An exciton in a dielectric quantum well

Both carriers lie in the midplane of a slab of width L = 0.25, with 4 times its surroundings' permittivity, so v = 1/r + 2Σ 0.6ⁿ/√(r² + 0.0625n²) over n ≥ 1. In excitonic units the relative motion in the continuum plane has H = −½∇² + V, with V = −v. Enclose E, the lowest level with angular momentum m = 2.

Bounds are rounded outwards (lower ones down, upper ones up), and coefficients so as to lower each tangent and raise the parabola. Gaps and percentages come from the printed numbers.

On radial functions, with measure r dr, H = −½(d²/dr² + (1/r)d/dr) + 2/r² + V. Near 0, v ≈ 1/r + 7.330, and far out v ≈ 4/r − 0.9375/r³. Since V ≥ −4/r, the Coulomb level with no nodes, n = 5/2, gives E ≥ −4²/(2·2.5²) = −32/25. V is convex in 1/r, so it lies above its tangent at r = 1.8, −0.171 − 3.492/r. Hence E ≥ −0.171 − 3.492²/(2·2.5²) ≥ −1.147. V is concave in r², so it lies below the parabola −2.288 + 0.1179r² that touches at r = 2.5. Its frequency is ω = √0.2358, so E ≤ −2.288 + 3ω ≤ −0.831.

The positive function ψ = r² (r + 0.29)^(0.319) exp(−1.5r) has
  Hψ/ψ = V − 1.125 + 1/r + 3.2285/(r + 0.29) + 0.1086195/(r + 0.29)².
Interval arithmetic shows that this exceeds −1.13 everywhere, so by Barta's theorem E does too.
Some values, each from the unrounded v:
r | r·v | V | tangent | parabola | Hψ/ψ
0.07 | 1.50 | −21.4 | −50.1 | −2.29 | 1.55
0.2 | 2.23 | −11.1 | −17.6 | −2.28 | −0.232
0.5 | 3.06 | −6.12 | −7.16 | −2.26 | −0.981
1 | 3.55 | −3.55 | −3.66 | −2.17 | −1.10
2 | 3.83 | −1.91 | −1.92 | −1.82 | −1.11
3 | 3.91 | −1.30 | −1.34 | −1.23 | −1.10
5 | 3.97 | −0.793 | −0.869 | 0.660 | −1.10
10 | 3.99 | −0.399 | −0.520 | 9.50 | −1.11

Temple's E ≥ ⟨H⟩ − variance/(ρ − ⟨H⟩) needs a floor ρ under all but one level of m = 2. The tangent at r = 3.2, with n = 7/2, gives −0.043 − 3.785²/(2·3.5²) ≥ −0.628. That is used as ρ. The trial φ = r² (1 + 1.4r)exp(−1.8r) has Hφ = r² (5.8 − 2.268r)exp(−1.8r) + (V + 1/r)φ, so ⟨H⟩ ≈ 1.00262 − 2.10526 = −1.10264, the first term being kinetic, with variance 0.00307. Subtracting 0.00307/0.475 gives E ≥ −1.110.

Lehmann's and Ritz's bounds from r² (1 + (α − 0.4)r)exp(−αr), with a geometric sequence of α chosen afresh in each row. The moments (uncertified) are Ritz's, and the variance is that of the mixture with the highest Temple bound. Gaps are relative to the binding at the best upper bound.
functions | first α | ratio | ⟨r⟩ | ⟨v⟩ | variance | lower | upper | gap/binding | seconds, given the α
1 | 1.8 | – | 2.07 | 2.11 | 0.0031 | −1.1092 | −1.1026 | 0.0060 | 0.007
2 | 1.7 | 2 | 2.16 | 2.04 | 2.8e-4 | −1.10637 | −1.10578 | 5.3e-4 | 0.009
3 | 1.7 | 1.2 | 2.18 | 2.02 | 5.1e-5 | −1.106086 | −1.106014 | 6.5e-5 | 0.01
5 | 1 | 1.3 | 2.18 | 2.02 | 3.2e-6 | −1.1060597 | −1.1060535 | 5.6e-6 | 0.01
8 | 1 | 1.3 | 2.18 | 2.02 | 1.3e-7 | −1.10605411 | −1.10605383 | 2.5e-7 | 0.02

So −1.10605411 ≤ E ≤ −1.10605383. Half of the variance comes from r < 2.0 with one function, and from r < 0.37 with 8. Relative to the binding energy, the earlier lower bounds fall short of the best upper one by 16% (Coulomb), 3.7% (tangent) and 2.2% (Barta).

Varying L:
L | tangent | parabola | lower | upper
0.0875 | −1.255 | −0.878 | −1.2370 | −1.2369
0.175 | −1.199 | −0.855 | −1.1655 | −1.1654
0.25 | −1.147 | −0.831 | −1.1061 | −1.1060
0.35 | −1.081 | −0.798 | −1.0356 | −1.0355
0.7 | −0.902 | −0.694 | −0.8559 | −0.8558